Delsarte–Yudin and Cohn–Woo three-point bounds for 19 particles on the sphere S¹¹ with the Coulomb repulsion 1/r

N = 19 classical particles lie on the unit sphere in ℝ¹², and r is the chord between two. The energy E sums 1/r over all 171 pairs, and E₀ is its minimum.

Bounds are rounded outwards (lower ones down, upper ones up). The percentages that pairs and triples leave or close come from the printed bounds.

With t = x·y = 1 − r²/2, a pair has f(t) = 1/(2 − 2t)^(1/2). The zonal polynomials of S¹¹ are P₁ = t, P₂ = (12t² − 1)/11, P₃ = (14t³ − 3t)/11, P₄ = (224t⁴ − 84t² + 3)/143, … By the addition theorem, each structure factor S_k = 1 + (2/19) Σ_pairs P_k(t) is a sum of squares. For h = Σ c_k P_k,
E = 180.5 c₀ − 9.5 h(1) + Σ_pairs (f − h) + 9.5 Σ_(k≥1) c_k S_k,
so E₀ ≥ 180.5 c₀ − 9.5 h(1) if h ≤ f and c₁, c₂, … ≥ 0.

Where should h touch f? The uniform moments are ⟨t^j⟩ = 0, 1/12, 0, … If S₁ to S_m vanished, a particle's 18 partners would have Σ t^j = 19⟨t^j⟩ − 1 = −1, 7/12, −1, … up to j = m. Rule m, the Gauss or Radau quadrature for these sums, puts w partners at each root t of a polynomial. As f's derivatives are nonnegative, its Hermite interpolant there is an h ≤ f. Each has c_k ≥ 0, and proves E₀ ≥ 9.5 Σ w f. The last column is the rule's own 1 + Σ w P_(m+1)(t), which no real configuration can make negative. All entries are calculated from the unrounded t and w.
m | polynomial | t (w) | f(t) | lower bound | S_(m+1)
1 | 18t + 1 | −1/18 (18) | 0.6882 | 117.690 | −0.58
2 | (t + 1)(204t + 5) | −1 (0.57), −0.025 (17.43) | 0.5000, 0.6986 | 118.379 | 0.54
At m = 3, 72t² + 132t + 5 has a root outside (−1, 1). Rule 2 has S₄ = 1.9, S₅ = 0.38, S₆ = 1.5, S₇ = 0.45, S₈ = 1.6, and nothing negative up to k = 14, so by duality those degrees add nothing.

For an explicit h of degree 2, round the nodes to −1, 0, 0 (doubled where h is tangent). Calculated unrounded and shown to 5 decimals, f's divided differences are
order 0: 0.5, 0.70711, 0.70711
order 1: 0.20711, 0.35355
order 2: 0.14645
h = 0.5 + 0.20711(t + 1) + 0.14645(t + 1)t
= 0.70711 + 0.35355t + 0.14645t²
= 0.71931 + 0.35355 P₁ + 0.13424 P₂.
Here f − h = (t + 1)t² f⁽³⁾(ξ)/6 ≥ 0, h(1) = 1.2071 and E₀ ≥ 118.36.

Could real particles follow rule 2? Call its shells A, B. The polynomials ℓ_a = Σ ℓ_ak P_k that are 1 on shell a and 0 on the others are −0.0251 − 1.0251 P₁, 1.0251 + 1.0251 P₁. Sums of their products would be uniform averages, so a pair in shell c, at t, would carry 19 Σ ℓ_ak ℓ_bk P_k(t)/n_k − ℓ_a(1)δ_bc − ℓ_b(1)δ_ac triangles with the other sides a and b, where n_k = 1, 12 counts harmonics. The table uses the unrounded t and ℓ.
ab on c | Gram determinant | count
AA on A | −4 | 0.449
AB on A | −1.05 | −0.876
BB on A | −0.002 | 18.303
AA on B | −1.05 | −0.029
AB on B | −0.002 | 0.602
BB on B | 0.998 | 15.825
The count is negative for AB on A and AA on B. The count is positive, although a negative determinant forbids the triangle, for AA on A, BB on A and AB on B.

For three distinct particles x, y, z let u = x·y, v = x·z, p = y·z − uv and q = (1 − u²)(1 − v²). The zonal polynomials of the azimuths about x become Q₀ = 1, Q₁ = p, Q₂ = (11p² − q)/10, Q₃ = (13p³ − 3pq)/10, Q₄ = (65p⁴ − 26p²q + q²)/40, Q₅ = (17p⁵ − 10p³q + pq²)/8, … Averaged over triples, M_k[i, j] = 17⟨u^i v^j Q_k⟩ + ⟨u^(i+j) (1 − u²)^k⟩ is positive semidefinite, by the same addition theorem, and the Gram determinant requires q ≥ p². A semidefinite program adds this up to total degree D, and interval arithmetic verifies its bound.
D | moments | nearest shells t (w) with w > 0.06, uncertified | lower bound | seconds
4 | 10 | −1 (0.6), −0.05 (7.9), −0.001 (9.5) | 118.409 | 0.07
6 | 22 | −0.93 (0.7), −0.06 (6.6), −3×10⁻⁵ (10.7) | 118.446 | 0.2
8 | 40 | −1 (0.2), −0.95 (0.3), −0.3 (1.2), −0.01 (16.2) | 118.4894 | 0.3
10 | 66 | −1 (0.5), −0.23 (2.2), 0 (15.3) | 118.4907 | 1.2
12 | 101 | −1 (0.5), −0.23 (2.2), 0 (15.3) | no gain | 1.0
14 | 146 | −1 (0.5), −0.23 (2.2), 0 (15.3) | no gain | 3.0

The best of 1000 numerical descents has, numerically, 2 kinds of site (15 + 4). Its pairs lie at t = −1 (×2), −1/2 (×15), 0 (×154), where f = 0.5000, 0.5774, 0.7071. Its verified energy gives 118.4907 ≤ E₀ ≤ 118.5547. Random positions average 125.530, so the correlation energy (the amount that the upper bound saves) is 6.975. Pairs alone leave 2.5% of the correlation energy. Triples close 17.1% of that at D = 4, 38.1% at D = 6, 62.8% at D = 8, 63.6% at D = 10, 63.6% at D = 12 and 63.6% at D = 14, leaving 0.92%.

At D = 8 the gain over pairs (uncertified) falls to 19% without M₁ and 12% without M₂. It stays above 95% without any one of q ≥ p², M₀, M₃ and M₄. At D = 10, S₁ to S₄ are 0, 0.031, 0.61, 1.8 in the relaxed optimum (where 0 means under 10⁻⁴) and 0, 0.024, 0.75, 1.5 in the trial. On the trial, the certificate's slack comes from M₂ (76%), pairs off the contacts (20%) and smaller terms (4%). No pair's slack can exceed the gap, so interval bounds on it show that a ground state has every r ≥ 0.6.